Extended Bose–Hubbard model on the chain at filling 1/3

Each site of the infinite chain holds any number of bosons, n = b†b. A site has 2 neighbours.
H = −Σ_⟨ij⟩ K_ij + 2 Σ_⟨ij⟩ n_i n_j + Σ u_i, with K_ij = b_i†b_j + h.c. and u = 3n(n − 1).
Bound e, the lowest energy per site at mean density ⟨n⟩ = 1/3.

Bounds and percentage ranges are rounded outwards (lower ends down, upper ends up). Gaps and other percentages come from the printed numbers.

Anderson's bound writes H as a sum of overlapping cluster Hamiltonians h, each at least its lowest level. A chemical potential handles the density: replacing u by v = u + 2n shifts e by 2/3. Each h conserves N = Σ n, so small N can be diagonalized (levels at or near the minimum are rounded down, to certified floors). For the tail of large N, h is bounded by a sum of one-site floors, since ±K_ij ≤ n_i + n_j, and n_i n_j ≥ 0.
A bond has h = −K₁₂ + 2n₁n₂ + ½(v₁ + v₂). On |1, 1⟩, |2, 0⟩ (symmetrized) it is [4, −2; −2, 5]. For N = 0…2 the lowest levels are 0, −0.0001, 2.438. For whole n the floor is 1.5n² − 1.5n ≥ 0 on each end, so h ≥ 0 for all N. So e ≥ −2/3 − 0.0001 ≥ −0.667.

Trial states bound e from above. The best Gutzwiller product of one-site states that was found has probabilities P(0), P(1), … ≈ 0.676, 0.314, 0.010, <0.001, … with |⟨b⟩| = 0.54. From its unrounded amplitudes, on-site energy 0.0579, neighbours' interaction 0.2222 and hopping −0.582 give e ≤ −0.301. Products of clusters of 2 sites, holding 1/2 of the bonds, give −0.389. Matrix-product states of bond dimension 2, 4, 8 and 12 give −0.503, −0.516, −0.518 and −0.518.

In the table, a cluster's bonds first have equal weights within a class, each with its share of its ends. Then each u, n, K_ij and n_i n_j gets its own weight. The chemical potential is optimized for every entry. Sectors up to the listed N are certified one by one, on symmetric states, which hold the lowest level by Perron–Frobenius. A star is all the bonds at one site. An asterisk means that the tail's floor is reached, so a higher N could do better. Gaps from the reweighted bounds to −0.518 are relative to T = 0.575, the size of the hopping energy in the matrix-product state.
clusters | sites | N ≤ | states in the largest sector | e ≥ (equal) | e ≥ (reweighted) | gap | seconds
bonds | 2 | 24 | 13 | −0.667 | −0.667 | 26% | 0.08
stars | 3 | 4 | 9 | −0.667 | −0.667 | 26% | 0.07
4 consecutive sites | 4 | 5 | 28 | −0.574 | −0.570 | 9.0% | 0.1
5 consecutive sites | 5 | 7 | 170 | −0.575 | −0.553 | 6.1% | 0.4
6 consecutive sites | 6 | 10 | 1512 | −0.584 | −0.553* | 6.1% | 0.8
7 consecutive sites | 7 | 10 | 4032 | −0.555 | −0.538* | 3.5% | 1
8 consecutive sites | 8 | 13 | 38760 | −0.555 | −0.534 | 2.8% | 19
9 consecutive sites | 9 | 15 | 245322 | −0.559 | −0.534* | 2.8% | 300
10 consecutive sites | 10 | 13 | 248710 | −0.546 | −0.530* | 2.1% | 110

For the 10 consecutive sites, leaving the weights of n, of u or of the bonds unoptimized gives −0.531, −0.531 or −0.541. With all weights free, also making equivalent sites agree on every P(n) up to n = 4 adds nothing visible. Thus −0.530 ≤ e ≤ −0.518, and the Gutzwiller bound is too high by 37% to 40% of T.

With the hopping scaled by s, using reweighted 7 consecutive sites:
s | e ≥ | Gutzwiller e ≤ | its largest |⟨b⟩|
1/4 | −0.122 | −0.010 | 0.48
1/2 | −0.254 | −0.050 | 0.53
3/4 | −0.394 | −0.158 | 0.53
5/4 | −0.687 | −0.449 | 0.55
3/2 | −0.838 | −0.600 | 0.55
2 | −1.148 | −0.910 | 0.56
As e is concave in s, the true hopping energy at s = 1 is at least (−1.148 + 0.518)/1 = −0.63 and at most (−0.518 + 0.122)/0.75 = −0.528.